Frustrating spins 1/2 on a polyhedron of 11 triangles and 3 pentagons

All 12 sites have spin s = 1/2. H = Σ J Sᵢ·Sⱼ over 24 bonds:
J = 2 on 1–9, 2–6, 3–4
J = 1 on 4–5, 4–10, 4–11, 5–6, 6–7, 6–8, 8–9, 9–10, 9–12
J = x on 1–2, 1–3, 2–3, 5–7, 5–11, 7–8, 7–11, 7–12, 8–12, 10–11, 10–12, 11–12
As x rises from 0, bound the first point x* at which the ground state's total spin changes.

Bounds are rounded outwards (lower ones down, upper ones up), and the intercepts and slopes of the states' lines are rounded up. Percentages come from the printed bounds.

Write H = A + xB. For x ≤ 0, Lieb–Mattis applies to the sublattices {1,2,3,5,7,8,10,11,12} and {4,6,9}, of spins 9×1/2 = 9/2 and 3×1/2 = 3/2, so S = 3. Let E be the lowest energy with S = 3, and F that of the other 6 sectors. Certified diagonalization (<0.1 s) gives, at x = 0:
S | multiplets | energy ≥ | slope ⟨B⟩ ≤
0 | 132 | −5.437 | 0.017
1 | 297 | −5.494 | −0.177
2 | 275 | −5.691 | 0.428
3 | 154 | −5.883 | 2.490
4 | 54 | −2.887 | 2.808
5 | 11 | 0.335 | 2.958
6 | 1 | 3.749 | 3.001

Split B into solvable pieces, with S(…) summing spins:
  0.5 S(1,2,3)² ≥ 0.5×(1/2)×(3/2) = 0.375
  0.5 S(5,7,11)² ≥ 0.5×(1/2)×(3/2) = 0.375; likewise S(7,8,12)² and S(10,11,12)²
Subtract the squares' s(s+1) terms, 6×0.75 = 4.5. So B ≥ 0.375 + 3×0.375 − 4.5 = −3. By Weyl, F ≥ −5.691 − 3x while E's state at x = 0 gives E ≤ −5.882 + 2.49x, so x* ≥ 0.191/5.49 ≥ 0.0347.

E and F are concave, so they lie above their chords and below their states' lines ⟨A⟩ + x⟨B⟩. The spin holds while one of E's lines is under F's chords, and has changed once one of F's lines is under E's chords. A coarse scan first finds the spin changed at x = 0.5, so start there.
x = 0.5: E ≥ −4.697 with line −5.805 + 2.22x, and F ≥ −6.108 (S = 1) with line −5.213 − 1.789x.
  −5.882 + 2.49x minus F's chord is −0.191 at 0 and 1.471 at 0.5, so x* ≥ 0.5×0.191/1.662 ≥ 0.057.
  S = 2's line from x = 0, −5.69 + 0.428x, minus E's chord is 0.193 at 0 and −0.779 at 0.5, so x* ≤ 0.5×0.193/0.972 ≤ 0.100.
x = 0.08: E ≥ −5.685 with line −5.881 + 2.459x, and F ≥ −5.666 (S = 2) with line −5.682 + 0.214x.
  [0, 0.08] is safe: at worst, at 0.08, −5.684 < −5.666.
  −5.881 + 2.459x minus F's chord is −0.01828 at 0.08 and 1.4565 at 0.5, so x* ≥ 0.08 + 0.42×0.01828/1.47478 ≥ 0.0852.
  −5.682 + 0.214x minus E's chord is 0.02012 at 0.08 and −0.878 at 0.5, so x* ≤ 0.08 + 0.42×0.02012/0.89812 ≤ 0.0895.
x = 0.092: E ≥ −5.6551 with line −5.8807 + 2.4534x, and F ≥ −5.663 (S = 2) with line −5.6801 + 0.1871x.
  −5.8807 + 2.4534x minus F's chord is −0.018428 at 0.08 and 0.0080128 at 0.092, so x* ≥ 0.08 + 0.012×0.018428/0.0264408 ≥ 0.08836.
  −5.6801 + 0.1871x minus E's chord is 0.019868 at 0.08 and −0.0077868 at 0.092, so x* ≤ 0.08 + 0.012×0.019868/0.0276548 ≤ 0.08863.

So 0.08836 ≤ x* ≤ 0.08863. The width is 0.31% of the lower end, and Weyl's bound reached 39% of that end. To first order in x, S = 2 would cross at (−5.691 + 5.883)/(2.49 − 0.428) ≈ 0.0931. Classical spins start to cant near 0.112. Further diagonalization finds a ground state with S = 2 at x = 0.0888; S = 1 at x = 0.5; S = 0 at x = 1, 1.5, 2, 3, 5 and 10.